Band bottom of a face-centred cubic array of quantum dots with space group Fm3̄m

A particle in the infinite continuum has H = −∇²/(4π²) + V. The cell is spanned by perpendicular vectors of length 1, with extra translations (0, 1/2, 1/2), (1/2, 0, 1/2) and (1/2, 1/2, 0). With centres in fractional coordinates, V = −0.6 in a ball of radius 0.25 centred at (0, 0, 1/2); and V = 0 elsewhere. Bound its least energy E₀.

Bounds are rounded outwards (lower ones down, upper ones up), and each term in a sum's upper bound is rounded up. Percentage widths come from the printed numbers.

The balls fill f = 4×(4π/3)×0.25³ ≈ 0.2618 of the cell. So ⟨V⟩ ≈ −0.15708, its variance is σ² ≈ 0.06957, and −0.6 ≤ E₀ ≤ −0.1570. Wave vectors are listed in the reciprocal basis, so exp(2πi G·r) is periodic for integers G = (h, j, l) that are all even or all odd, and |G|² = h² + j² + l². The ground state is periodic, and every wave but the constant has kinetic energy t = |G|² ≥ 3. Temple's bound is ⟨V⟩ − σ²/(3 − 0.6 − ⟨V⟩) ≥ −0.1843. Capping all those t at 3 lowers H to 3 + V minus 3 times the projector on the constant. So E is a lower bound if 3 + V − E is positive, with harmonic mean at least 3. At E = −0.1825 that mean is 1/(0.2618/2.5825 + 0.7382/3.1825) ≈ 3.00002.

The Fourier coefficients are V(G) = V f F S, where F = 3(sin x − x cos x)/x³ at x = 2π|G| × radius, and S is the mean of exp(−2πi G·r) over the centres. Let w sum |V(G)|² over a set of equivalent G, so that by Parseval the w total σ². Off the constant, H ≥ t − 0.6, so by the Schur complement any E below 2.4 with Σ w/(t − 0.6 − E) ≤ ⟨V⟩ − E is a lower bound. Try E = −0.1763, with F and w calculated from unrounded values:

G | count | t | x | F | S | w | w/(t − 0.4237) ≤
(1, 1, 1) | 8 | 3 | 2.72 | 0.431 | −1 | 0.03663 | 0.01422
(2, 0, 0) | 6 | 4 | 3.14 | 0.304 | 1 | 0.01368 | 0.00383
(2, 2, 0) | 12 | 8 | 4.44 | 0.007 | 1 | 1.66×10⁻⁵ | 0.00001
(3, 1, 1) | 24 | 11 | 5.21 | −0.071 | −1 | 0.00302 | 0.00029
(2, 2, 2) | 8 | 12 | 5.44 | −0.081 | 1 | 0.00131 | 0.00012
(4, 0, 0) | 6 | 16 | 6.28 | −0.076 | 1 | 0.000855 | 0.00006
(3, 3, 1) | 24 | 19 | 6.85 | −0.049 | −1 | 0.00143 | 0.00008
(4, 2, 0) | 24 | 20 | 7.02 | −0.039 | 1 | 0.000900 | 0.00005

The remaining 0.0117, or 17% of σ², has t ≥ 24 and adds at most 0.00050. The total, 0.01916, is under ⟨V⟩ − E ≥ 0.01922, so E₀ ≥ −0.1763, which beats −0.1825.

In real space, cut out a ball of radius 0.353 around each dot, with a free (Neumann) wall, which can only lower the energy. These don't overlap, and H ≥ 0 between them. At E = −0.2284 the radial solution sin(qr)/r has q ≈ 3.830, no node, and u′/u ≈ −1.30 at r = 0.25. The outer solution, with decay rate 3.003 and no slope at the wall, has the lower value −1.31 there. Joined, they make a positive u with Hu ≥ Eu, so E₀ ≥ −0.2284, which is no better than −0.1763.

Now keep all waves below t = Λ, and write [g] for a function's matrix in them. Schur's bound subtracts ([V²] − [V]²)/(Λ − 0.6 − E) from [V]. Capping the kinetic energy at Λ replaces [V] by [1/(Λ + V − E)]⁻¹ − Λ + E, since a positive g is at least [1/g]⁻¹. Either way, E is a lower bound if t plus that matrix has no eigenvalue below E.

waves | Λ | Ritz (upper) | Schur | capped | width/(⟨V⟩ − E₀) | time
1 | 3 | −0.157 | −0.185 | −0.183 | 148% | 3 ms
15 | 8 | −0.1739 | −0.1767 | −0.1766 | 15% | 4 ms
59 | 16 | −0.1743 | −0.1754 | −0.1754 | 6.2% | 8 ms
169 | 32 | −0.17456 | −0.17496 | −0.17495 | 2.2% | 40 ms
411 | 56 | −0.17466 | −0.17483 | −0.17482 | 0.91% | 0.2 s
965 | 99 | −0.174698 | −0.174764 | −0.174764 | 0.37% | 1.8 s

So −0.174764 ≤ E₀ ≤ −0.174698. The table's percentages take ⟨V⟩ − E₀ as 0.017618. From 169 waves on, the width falls about as Λ^−1.6. The Ritz state has kinetic energy 0.019, and 32% of its weight in the balls, which fill 26%.

Second-order perturbation theory has Σw/t ≈ 0.01221 + 0.00342 + 2×10⁻⁶ + 0.00027 + 0.00011 + 0.00005 + 0.00008 + 0.00005, plus at most 0.00049. Its energy, in [−0.1738, −0.1732], is provably too high.

At other strengths:

V scaled by | ⟨V⟩ | capped, one wave | E₀ from 411 waves
−1 | 0.1571 | 0.1360 | [0.14188, 0.14203]
0.25 | −0.0393 | −0.0408 | [−0.04032, −0.04030]
1 | −0.1571 | −0.1825 | [−0.17482, −0.17466]
4 | −0.6283 | −1.1054 | [−0.9664, −0.9637]